10 + 3 unequal charges on the sphere S³ with the inverse-cube repulsion 1/r³

13 classical particles lie on the unit sphere in ℝ⁴: 10 of kind A with charge q = 1 and 3 of kind B with charge q = 3. A pair at chord distance r has the energy qq′ times 1/r³. Enclose the lowest total energy E₀.

Bounds are rounded outwards (lower ones down, upper ones up). Unless stated otherwise, gaps come from the printed bounds.

With t = x·y = 1 − r²/2, two unit charges have f(t) = 1/(2 − 2t)^(3/2). The zonal polynomials of S³ are P₁ = t, P₂ = (4t² − 1)/3, P₃ = 2t³ − t, P₄ = (16t⁴ − 12t² + 1)/5, … By the addition theorem, Σ_ij z_i z_j P_k(t_ij) ≥ 0 for any weights z.

First take z = q. Then any h = Σ c_k P_k ≤ f with c₁, c₂, … ≥ 0 gives E₀ ≥ [361c₀ − 37h(1)]/2, as Σq = 19 and Σq² = 37. That is the Delsarte–Yudin problem for M = 361/37 ≈ 9.757 equal particles. If their low multipoles vanished, a particle's partners would have Σ t^j = M⟨t^j⟩ − 1, with the uniform average ⟨t^j⟩, that is −1, 1.4392, −1, 0.2196, … The best h of degree m touches f at the nodes t of their Gauss or Radau rule, with weights w, and proves 18.5 Σ w f. The table uses the unrounded t and w.
m | t (w) | f(t) | lower bound
1 | −0.114 (8.76) | 0.3006 | 48.6
2 | −1 (1.42), 0.057 (7.34) | 0.1250, 0.3859 | 55.67
3 | −0.753 (2.37), 0.123 (6.39) | 0.1523, 0.4302 | 57.51

A single h touches f at the same t for all pairs, whatever their charges. Instead give pairs of the kinds a and b their own h_ab = c_ab + Σ G_k[a, b] P_k ≤ f. If the matrices G_k are positive semidefinite, each multipole term T_k = ½ Σ_ij q_i q_j G_k[a_i, a_j] P_k(t_ij) is nonnegative, and E is a constant plus Σ_pairs qq′(f − h_ab) + Σ T_k. A certificate of degree 3, checked in interval arithmetic, is
h_AA = 0.5742 + 0.977 P₁ + 0.814 P₂ + 0.398 P₃
h_AB = 0.5088 + 0.719 P₁ + 0.473 P₂ + 0.157 P₃
h_BB = 0.4405 + 0.53 P₁ + 0.275 P₂ + 0.062 P₃
The G_k pass an exact positivity test, with determinants 0.00085, 0.00012, 2.7×10⁻⁵. The constant is qq′c_ab for each pair, less ½q² Σ_k G_k[a, a] for each particle:
E₀ ≥ 45 × 0.5742 + 90 × 0.5088 + 27 × 0.4405 − 5 × 2.189 − 13.5 × 0.867 = 60.875.

Semidefinite programs give the best certificates. The middle columns are the dual optimum's nearest shell with at least 0.05 partners, as t (partners), and are uncertified.
degree | A around A | A around B | B around B | lower bound | seconds
1 | −0.016 (9) | −0.122 (10) | −0.239 (2) | 49.2 | 0.08
2 | 0.21 (6.61) | 0.043 (9.59) | −0.159 (1.19) | 57.10 | 0.1
3 | 0.379 (4.62) | 0.114 (8.6) | −0.207 (1.13) | 60.921 | 0.1
4 | 0.359 (5.16) | 0.149 (6.99) | −0.138 (1.72) | 61.175 | 0.2
7 | 0.358 (5.24) | 0.149 (6.85) | −0.133 (1.8) | 61.177 | 0.3
14 | 0.358 (5.24) | 0.149 (6.85) | −0.133 (1.8) | 61.177 | 0.7

The best of 800 numerical descents has its nearest pairs in these ranges (up to four in a row).
pairs | t (partners) | energy of all such pairs
A around A | 0.48 to 0.3 (3.8), 0.15 (0.8), 0.03 (0.4), −0.17 (0.4) | 20.3536
A around B | 0.29 to 0.19 (4), 0.13 to 0.07 (3), −0.1 (0.67), −0.67 to −0.7 (1.67) | 35.2525
B around B | −0.2 (1.33), −0.72 (0.67) | 6.2442
So 61.177 ≤ E₀ ≤ 61.851. Relative to the upper bound, the gap is 7.0% with a single h of degree 3, and with matrices 20% at degree 1, 7.7% at 2, 1.5% at 3, 1.1% at 4, 1.1% at 7 and 1.1% at 14.

From unrounded values, the last gap comes from f − h on AB pairs (35%), f − h on AA pairs (30%), T₄ (18%), f − h on BB pairs (9%) and other terms, each no larger (8% in all). In the degree-14 certificate, the top eigenvectors of G₁, G₂, …, times the charges, weight a B 2.15, 1.61, 0.94, −0.25 times as much as an A, against the charge ratio 3.